Contact wells on a line

(a) A particle on the line has H = −d²/dx² − Σgᵢδ(x − xᵢ) (ħ²/2m = 1), with g = (3/2, 3/2, 1/2, 3/2) at the points 0, 2, 3, 4. Enclose the lowest energy E₀.
(b) As in (a), with g = (2, 3/2, 1/2, 3/2).
(c) As in (a), with g = (3, 3/2, 1/2, 3/2).

Bounds are rounded outwards (lower ones down, upper ones up). Gaps and percentages come from the rounded numbers as printed.

(a) At fixed values v on the wells, the least ∫(ψ′² + κ²ψ²) is κv·Mv. A stretch of length L adds coth κL to M's diagonal at both ends and −1/sinh κL between them, and a half-line adds 1. So E₀ ≥ −κ² exactly when κM − diag g ≥ 0, and as no off-diagonal entry is positive it is enough that κ(Mv)ᵢ ≥ gᵢvᵢ for one positive v. Rational e^κ makes M rational.

κ = ln(7/2) gives (coth, 1/sinh) = (53/45, 28/45) for L = 1 and (2417/2385, 392/2385) for L = 2. With v = (1, 1, 1, 1),
  (98/53) ln(7/2) ≥ 3/2, as (Mv)₁ = 4802/2385 − 392/2385 = 98/53
  (670/477) ln(7/2) ≥ 3/2, as (Mv)₂ = −392/2385 + 1742/795 − 28/45 = 670/477
  (10/9) ln(7/2) ≥ 1/2, as (Mv)₃ = −28/45 + 106/45 − 28/45 = 10/9
  (14/9) ln(7/2) ≥ 3/2, as (Mv)₄ = −28/45 + 98/45 = 14/9
so E₀ ≥ −ln²(7/2) > −1.570.

κ = ln(8/3) gives (coth, 1/sinh) = (73/55, 48/55) for L = 1 and (4177/4015, 1152/4015) for L = 2. With v = (7, 12, 9, 10),
  (8704/803) ln(8/3) ≥ 21/2, as (Mv)₁ = 57344/4015 − 13824/4015 = 8704/803
  (74472/4015) ln(8/3) ≥ 18, as (Mv)₂ = −8064/4015 + 114072/4015 − 432/55 = 74472/4015
  (258/55) ln(8/3) ≥ 9/2, as (Mv)₃ = −576/55 + 1314/55 − 96/11 = 258/55
  (848/55) ln(8/3) ≥ 15, as (Mv)₄ = −432/55 + 256/11 = 848/55
so E₀ ≥ −ln²(8/3) > −0.963.

κ = ln(5/2) gives (coth, 1/sinh) = (29/21, 20/21) for L = 1 and (641/609, 200/609) for L = 2. Then v = (1, 1, 1, 1) has Mv = (50/29, 234/203, 6/7, 10/7), and κv·Mv = (50/29 + 234/203 + 6/7 + 10/7) ln(5/2) < 3/2 + 3/2 + 1/2 + 3/2 = Σgv². So E₀ ≤ −ln²(5/2) < −0.839.

So −0.963 ≤ E₀ ≤ −0.839, a gap of 13% of |E₀|. Numerically (uncertified) E₀ ≈ −0.9472. On the same scale the lower bounds −1.570 and −0.963 miss it by 66% and 1.7%, and the upper by 11%.

(b) κ = ln(7/2) gives (coth, 1/sinh) = (53/45, 28/45) for L = 1 and (2417/2385, 392/2385) for L = 2. With v = (1, 1, 1, 1),
  (98/53) ln(7/2) ≥ 2, as (Mv)₁ = 4802/2385 − 392/2385 = 98/53
  (670/477) ln(7/2) ≥ 3/2, as (Mv)₂ = −392/2385 + 1742/795 − 28/45 = 670/477
  (10/9) ln(7/2) ≥ 1/2, as (Mv)₃ = −28/45 + 106/45 − 28/45 = 10/9
  (14/9) ln(7/2) ≥ 3/2, as (Mv)₄ = −28/45 + 98/45 = 14/9
so E₀ ≥ −ln²(7/2) > −1.570.

κ = ln 3 gives (coth, 1/sinh) = (5/4, 3/4) for L = 1 and (41/40, 9/40) for L = 2. With v = (4, 3, 2, 2),
  (297/40) ln 3 ≥ 8, as (Mv)₁ = 81/10 − 27/40 = 297/40
  (177/40) ln 3 ≥ 9/2, as (Mv)₂ = −9/10 + 273/40 − 3/2 = 177/40
  (5/4) ln 3 ≥ 1, as (Mv)₃ = −9/4 + 5 − 3/2 = 5/4
  3 ln 3 ≥ 3, as (Mv)₄ = −3/2 + 9/2 = 3
so E₀ ≥ −ln²3 > −1.207.

κ = ln(11/4) gives (coth, 1/sinh) = (137/105, 88/105) for L = 1 and (14897/14385, 3872/14385) for L = 2. Then v = (1, 1, 1, 1) has Mv = (242/137, 2534/2055, 14/15, 22/15), and κv·Mv = (242/137 + 2534/2055 + 14/15 + 22/15) ln(11/4) < 2 + 3/2 + 1/2 + 3/2 = Σgv². So E₀ ≤ −ln²(11/4) < −1.023.

So −1.207 ≤ E₀ ≤ −1.023, a gap of 16% of |E₀|. Numerically (uncertified) E₀ ≈ −1.1209. On the same scale the lower bounds −1.570 and −1.207 miss it by 40% and 7.7%, and the upper by 8.7%.

(c) κ = ln 5 gives (coth, 1/sinh) = (13/12, 5/12) for L = 1 and (313/312, 25/312) for L = 2. With v = (1, 1, 1, 1),
  (25/13) ln 5 ≥ 3, as (Mv)₁ = 625/312 − 25/312 = 25/13
  (62/39) ln 5 ≥ 3/2, as (Mv)₂ = −25/312 + 217/104 − 5/12 = 62/39
  (4/3) ln 5 ≥ 1/2, as (Mv)₃ = −5/12 + 13/6 − 5/12 = 4/3
  (5/3) ln 5 ≥ 3/2, as (Mv)₄ = −5/12 + 25/12 = 5/3
so E₀ ≥ −ln²5 > −2.60.

κ = ln 4 gives (coth, 1/sinh) = (17/15, 8/15) for L = 1 and (257/255, 32/255) for L = 2. Then v = (1, 0, 0, 0) has Mv = (512/255, −32/255, 0, 0), and κv·Mv = (512/255) ln 4 < 3 = Σgv². So E₀ ≤ −ln²4 < −1.92.

So −2.60 ≤ E₀ ≤ −1.92, a gap of 30% of |E₀|. Numerically (uncertified) E₀ ≈ −2.262. On the same scale the lower bound misses it by 15%, and the upper by 15%.